Magnetization steps of spins 1/2 on a polyhedron of 11 triangles, 3 quadrilaterals and 3 pentagons

All 15 sites have spin s = 1/2. H = Σ J Sᵢ·Sⱼ over 30 bonds:
J = 1 on the path 1–2–…–15, 1–3, 1–10, 1–11, 2–5, 2–6, 3–12, 4–12, 4–14, 5–14, 6–8, 7–9, 7–15, 8–10, 9–15, 11–13, 13–15
Bound the lowest energy E(S) of each total spin. With M the total Sᶻ, which M are provably the ground state's in H − hM?

Bounds on E(S) are rounded outwards (lower ones down, upper ones up). Gaps, steps and percentages come from the printed numbers.

The polarized state has E(15/2) = 30×0.25 = 7.5. A magnon Σ uᵢS⁻ᵢ lowers this by ε if εuᵢ = Σⱼ J sⱼ(uᵢ − uⱼ). Here Σⱼ J sⱼ is 2 on every site, which leads to ε(ε − 3)⁵(ε³ − 5ε² + 7ε − 5/2)(ε³ − 5ε² + (31/4)ε − 29/8)² = 0. The largest ε is 3 (5-fold). Magnons are bosons whose hard cores and SᶻSᶻ repulsion (J > 0) only raise the energy, so E(15/2 − k) ≥ 7.5 − 3k, and ε is the saturation field. A mode with this ε has u = 1 on {1,12} and −1 on {3,11}, and 0 elsewhere. Another lives on {5,6,8,9,14,15}. No bond joins these sets, so the bound is attained for k ≤ 2, and M jumps by at least 2 at h = 3.

For S = 7/2, split H − 3M into solvable pieces, whose minima add up to a lower bound. S(A) sums the spins on the sites A. M′ is a piece's own M:
  0.5 S(1,2,3)² − 1.5M′ is least at spin 1/2: 0.5×0.75 − 1.5×(1/2) = −0.375; likewise S(4,5,14)² and S(11,12,13)²
  0.5 S(1,10,11)² − 1.5M′ is least at spin 1/2: 0.5×0.75 − 1.5×(1/2) = −0.375; likewise S(2,5,6)² and S(13,14,15)²
  0.5 S(3,4,12)² − 1.5M′ is least at spin 1/2: 0.5×0.75 − 1.5×(1/2) = −0.375
  0.5 S(6,7,8)² − 1.5M′ is least at spin 1/2: 0.5×0.75 − 1.5×(1/2) = −0.375; likewise S(7,9,15)² and S(8,9,10)²
The pieces' fields total 2×1.5 = 3 on every site. Subtract the squares' s(s+1) terms, 11.25. The sum is −3×0.375 − 3×0.375 − 0.375 − 3×0.375 − 11.25 = −15, so at M = S, E(S) ≥ −15 + 3S.

A moment bound minimizes ⟨H⟩ requiring only ⟨O†O⟩ ≥ 0 for spin polynomials O of a given degree, and that S² acts as S(S+1) in the moments used. From degree 2 it also uses two facts about a sector's lowest state: ⟨[H, Sᵢ·Sⱼ×Sₖ]⟩ = 0, and ⟨[O, [H, O]]⟩ ≥ 0 for O = Σ c Sᵢ·Sⱼ. At S = 7/2 the sizes are 22 (<0.1 s) and 736 (2 s) moments. Certified bounds on E(S), with the pieces retuned for each S:
S | multiplets | magnons ≥ | pieces ≥ | degree 1 ≥ | degree 2 ≥ | trial ≤
13/2 | 14 | 4.500 | 4.500 | −1.501 | 4.186 | 4.500
11/2 | 90 | 1.500 | 1.500 | −4.101 | 1.040 | 1.500
9/2 | 350 | −1.500 | −1.500 | −6.301 | −1.750 | −1.259
7/2 | 910 | −4.500 | −4.500 | −8.101 | −4.002 | −3.582
5/2 | 1638 | −7.500 | −7.500 | −9.501 | −5.673 | −5.261
3/2 | 2002 | −10.500 | −7.500 | −10.501 | −6.681 | −6.114
1/2 | 1430 | −13.500 | −7.500 | −11.101 | −7.115 | −6.606

Relative to the spectrum's width, about 7.5 + 6.606 = 14.106, the worst gaps to the trial energies are 49% for magnons (at S = 1/2), 16% for pieces (at S = 5/2), 43% for degree 1 (at S = 13/2) and 4.0% for degree 2 (at S = 3/2).

M = S is lowest wherever its trial energy − hS is below the lower bound − hS′ of every other spin S′. That proves these steps below saturation:
  M = 9/2 between h = −1.259 + 4.002 = 2.743 and 1.5 + 1.259 = 2.759
This, at 3/5 of the full M, spans 0.53% of the saturation field. The table leaves M = 1/2, 3/2, 5/2, 7/2 and 11/2 undecided.